Four strictly correlated electrons in a harmonic wire

On a continuous line, ρ is the density of oscillator levels of unit length, occupied by 1 in n = 0, 1 in n = 1 and 2 in n = 2. Pairs at distance d repel with w = exp(−d/5)/d. V is the least mean repulsion of any plan, a joint distribution of the four positions with density ρ.

Bounds on the repulsion are rounded outwards (lower ones down, upper ones up), but the terms of a sum to the nearest. Gaps come from the printed numbers.

Let N(x) be the mean number to the left of x. For falling, convex w, Seidl's plan is optimal (Colombo, De Pascale and Di Marino): draw t uniformly from (0, 1), and put the electrons where N(x) = t, t + 1, t + 2 and t + 3. It keeps the count in every interval as steady as whole numbers allow. Here the electrons' territories meet at x = −1.16, 0.00 and 1.16.

To bound its energy, cut t into K equal slices. Since w is convex, a pair's mean repulsion in a slice is at least w at its mean distance (Jensen), and at most the chord of w there, drawn across all distances that the positions' ranges allow (w at the least, if they are unbounded). For K = 5, with the chords from unrounded positions:
t | ranges of the positions | mean positions | repulsion ≥ | ≤
0 to 0.2 | −∞ to −2.03, −1.16 to −0.93, 0.00 to 0.18, 1.16 to 1.36 | −2.32, −1.05, 0.09, 1.26 | 0.611 + 0.256 + 0.137 + 0.698 + 0.273 + 0.676 ≥ 2.65 | 3.17
0.2 to 0.4 | −2.03 to −1.75, −0.93 to −0.65, 0.18 to 0.39, 1.36 to 1.55 | −1.88, −0.79, 0.28, 1.45 | 0.738 + 0.301 + 0.154 + 0.755 + 0.285 + 0.676 ≥ 2.90 | 3.06
0.4 to 0.6 | −1.75 to −1.55, −0.65 to −0.39, 0.39 to 0.65, 1.55 to 1.75 | −1.65, −0.51, 0.51, 1.65 | 0.698 + 0.301 + 0.157 + 0.799 + 0.301 + 0.698 ≥ 2.95 | 3.12
0.6 to 0.8 | −1.55 to −1.36, −0.39 to −0.18, 0.65 to 0.93, 1.75 to 2.03 | −1.45, −0.28, 0.79, 1.88 | 0.676 + 0.285 + 0.154 + 0.755 + 0.301 + 0.738 ≥ 2.90 | 3.06
0.8 to 1 | −1.36 to −1.16, −0.18 to 0.00, 0.93 to 1.16, 2.03 to ∞ | −1.26, −0.09, 1.05, 2.32 | 0.676 + 0.273 + 0.137 + 0.698 + 0.256 + 0.611 ≥ 2.65 | 3.17

Averaging over the slices, with the last upper bound standing for V in gap/V:
K | V ≥ | V ≤ | gap/V | time
1 | 2.80 | no bound | – | 0.02 s
2 | 2.80 | 4.81 | 71% | 0.02 s
5 | 2.810 | 3.116 | 11% | 0.04 s
20 | 2.8217 | 2.8485 | 0.95% | 0.1 s
100 | 2.82293 | 2.82523 | 0.081% | 0.7 s
500 | 2.823058 | 2.823322 | 0.0094% | 4 s

The dual certificate is the Kantorovich potential u, whose slope at x is the leftward force from the other electrons when one is at x. With u(−∞) = 0, uncertified and from unrounded positions:
x | ρ | N(x) | the others | u′ | u
−2.5 | 0.16 | 0.040 | −1.1, 0.0, 1.2 | 0.71 | 0.94
−2 | 0.60 | 0.216 | −0.9, 0.2, 1.4 | 1.09 | 1.39
−1.5 | 1.1 | 0.648 | −0.3, 0.7, 1.8 | 0.99 | 1.93
−1 | 0.83 | 1.145 | −2.1, 0.1, 1.3 | 0.18 | 2.31
−0.5 | 0.77 | 1.508 | −1.6, 0.5, 1.7 | 0.38 | 2.43
0.5 | 0.77 | 2.492 | −1.7, −0.5, 1.6 | −0.38 | 2.43
1 | 0.83 | 2.855 | −1.3, −0.1, 2.1 | −0.18 | 2.31
1.5 | 1.1 | 3.352 | −1.8, −0.7, 0.3 | −0.99 | 1.93
2 | 0.60 | 3.784 | −1.4, −0.2, 0.9 | −1.09 | 1.39
2.5 | 0.16 | 3.960 | −1.2, 0.0, 1.1 | −0.71 | 0.94